Heat-bath dynamics of a binary source with two bits of memory

A doubly infinite stationary sequence of bits continues with a 1 after 00, 01, 10 and 11 with probabilities 2/3, 1/2, 2/3 and 1/3. At rate 1 each site is redrawn given all the others. Bound the generator's gap Δ in equilibrium.

All bounds are rounded outwards (lower ones down, upper ones up). The percentage width comes from the printed bounds.

Minus the generator is H = Σhᵢ, with projectors hᵢ = 1 − (conditional average over site i). In each context, with a dot for that site, the odds of 0:1 are
1:3 in 00·00 00·01 10·00 10·01
1:2 in 00·10 01·00 01·01 10·10
1:1 in 00·11 10·11 11·00 11·01
3:2 in 01·10
3:1 in 01·11 11·10
6:1 in 11·11

Path coupling gives Δ ≥ κ if a one-site difference between two copies always heals faster, by κ, than it spreads. It spreads to a neighbour at the difference of that neighbour's two flip rates. The worst contexts, one for each net rate:
context | healing rate | spreading rates at offsets −2,−1,1,2 | net
0001·1100 | 1 | 1/6, 1/4, 5/12, 1/6 | 0
0111·1110 | 1 | 3/20, 5/14, 5/14, 3/20 | −1/70
0011·1111 | 1 | 1/6, 5/12, 5/14, 3/28 | −1/21
0011·1110 | 1 | 1/6, 5/12, 5/14, 3/20 | −19/210
0011·1100 | 1 | 1/6, 5/12, 5/12, 1/6 | −1/6
So it fails.

H² is H plus anticommutators, and only nearby ones can be negative. They obey {hᵢ,hⱼ} ≥ −c(hᵢ + hⱼ), with c the largest canonical correlation below 1 between the two sites, given the rest. The leading cases at each distance, one for each nonzero value:
context | joint weights | c²
00··00 | [[1,3], [3,6]] | 3²/(4·9·4·9) = 1/144
00··10 | [[1,2], [3,2]] | 4²/(3·5·4·4) = 1/15
00··11 | [[1,1], [3,1]] | 2²/(2·4·4·2) = 1/16
01··10 | [[3,6], [6,2]] | 30²/(9·8·9·8) = 25/144
01··11 | [[3,3], [6,1]] | 15²/(6·7·9·4) = 25/168
11··11 | [[6,6], [6,1]] | 30²/(12·7·12·7) = 25/196
00·1·00 | [[1,2], [2,2]] | 2²/(3·4·3·4) = 1/36
00·1·10 | [[3,2], [6,2]] | 6²/(5·8·9·4) = 1/40
00·1·11 | [[3,1], [6,1]] | 3²/(4·7·9·2) = 1/56
01·1·10 | [[9,6], [6,2]] | 18²/(15·8·15·8) = 9/400
01·1·11 | [[9,3], [6,1]] | 9²/(12·7·15·4) = 9/560
11·1·11 | [[18,6], [6,1]] | 18²/(24·7·24·7) = 9/784
So c ≤ 5/12 and 1/6 at distances 1 and 2: H² ≥ (1 − 2Σc)H has coefficient −1/6 and fails.

The transfer matrix on 00, 01, 10, 11 is [[2,4,0,0], [0,0,3,3], [2,4,0,0], [0,0,4,2]]/6. From x(x − 1)(9x² + 3x + 1) = 0 its top eigenvalue is 1, with left vector (2, 4, 4, 3) and right (1, 1, 1, 1). So P(000) = 2/39, P(001) = 4/39, P(010) = 2/13, P(011) = 2/13, P(100) = 4/39, P(101) = 8/39, P(110) = 2/13, P(111) = 1/13.

Upper bounds. A test function Σₓe^(ikx)uₓ gives Δ ≤ f/S, its Dirichlet form over its variance, per site. Below, [w] is 1 where the string w occurs and 0 elsewhere. For u = [0] at k = 2π/3, f sums probability × rate × |change|² over one direction of each move that contributes: 0(1→0)0 2/13 × 1/4 × 1; 0(1→0)10 4/39 × 1/3 × 1; 0(1→0)11 2/39 × 1/2 × 1; 01(1→0)0 4/39 × 1/3 × 1; 01(1→0)10 4/117 × 3/5 × 1; 01(1→0)11 2/117 × 3/4 × 1; 11(1→0)0 2/39 × 1/2 × 1; 11(1→0)10 2/117 × 3/4 × 1; 11(1→0)11 1/117 × 6/7 × 1. S is the Fourier sum of the covariances at all distances. The best few distinct bounds from each length of string, with k the best multiple of π/2 or π/3 for each u:
u | mean | covariance at distance 0, 1, … | k | S | f | Δ ≤
[0] | 6/13 | 42/169, −10/169, −4/507 | 2π/3 | 57/169 | 1733/8190 | 0.628
[01] | 4/13 | 36/169, −16/169, 4/507 | π | 36/91 | 2713/8190 | 0.838
[11] | 3/13 | 30/169, 4/169, −14/507 | 2π/3 | 33/169 | 709/4095 | 0.887
[010] | 2/13 | 22/169, −4/169, 14/507 | π | 22/91 | 251/1170 | 0.888
[101] | 8/39 | 248/1521, −64/1521, 40/1521 | π | 232/819 | 0.2187 | 0.773
[0110] | 4/39 | 140/1521, −16/1521, −16/1521, 56/4563 | 2π/3 | 24/169 | 334/2457 | 0.958
Optimizing u on 3, 4, 5, 7, 9 sites (4, 8, 16, 64, 256 parameters, 0.4 s) gives Δ ≤ 0.5884, 0.58761, 0.58754, 0.58753, 0.58753 at k = 3π/4.

Lower bounds. Let εₘ be the least nonzero level of m consecutive terms with the worst fixed boundary. Terms more than 2 apart commute, so their products are ≥ 0, and ‖h‖ ≤ 1. Squaring the block and adding its translates, as Knabe did, then gives Δ ≥ (mεₘ − 2²)/(m − 2). Gosset and Mozgunov's weights j(m + 1 − j) on the terms give (225/196)(ε₈ − 8/15) at m = 8. A semidefinite program also finds a γ for which H² − γH splits into positive m-term pieces and positive distant products, so Δ ≥ γ.
m | largest matrix | εₘ ≥ | that boundary | Knabe | Gosset–Mozgunov | unknowns in the program | γ | seconds
3 | 8 | 0.5708 | 01…10 | none | none | 96 | 0.570 | 0.05
4 | 16 | 0.5867 | 01…10 | none | none | 448 | 0.5848 | 0.1
5 | 32 | 0.5914 | 01…10 | none | none | 1920 | 0.58686 | 1
6 | 64 | 0.5758 | 01…10 | none | none | – | not run | 0.02
7 | 128 | 0.5778 | 01…10 | 0.00892 | none | – | not run | 0.1
8 | 256 | 0.5835 | 01…10 | 0.111 | 0.0575 | – | not run | 0.4

So 0.58686 ≤ Δ ≤ 0.58753, a width of 0.11% of the upper bound.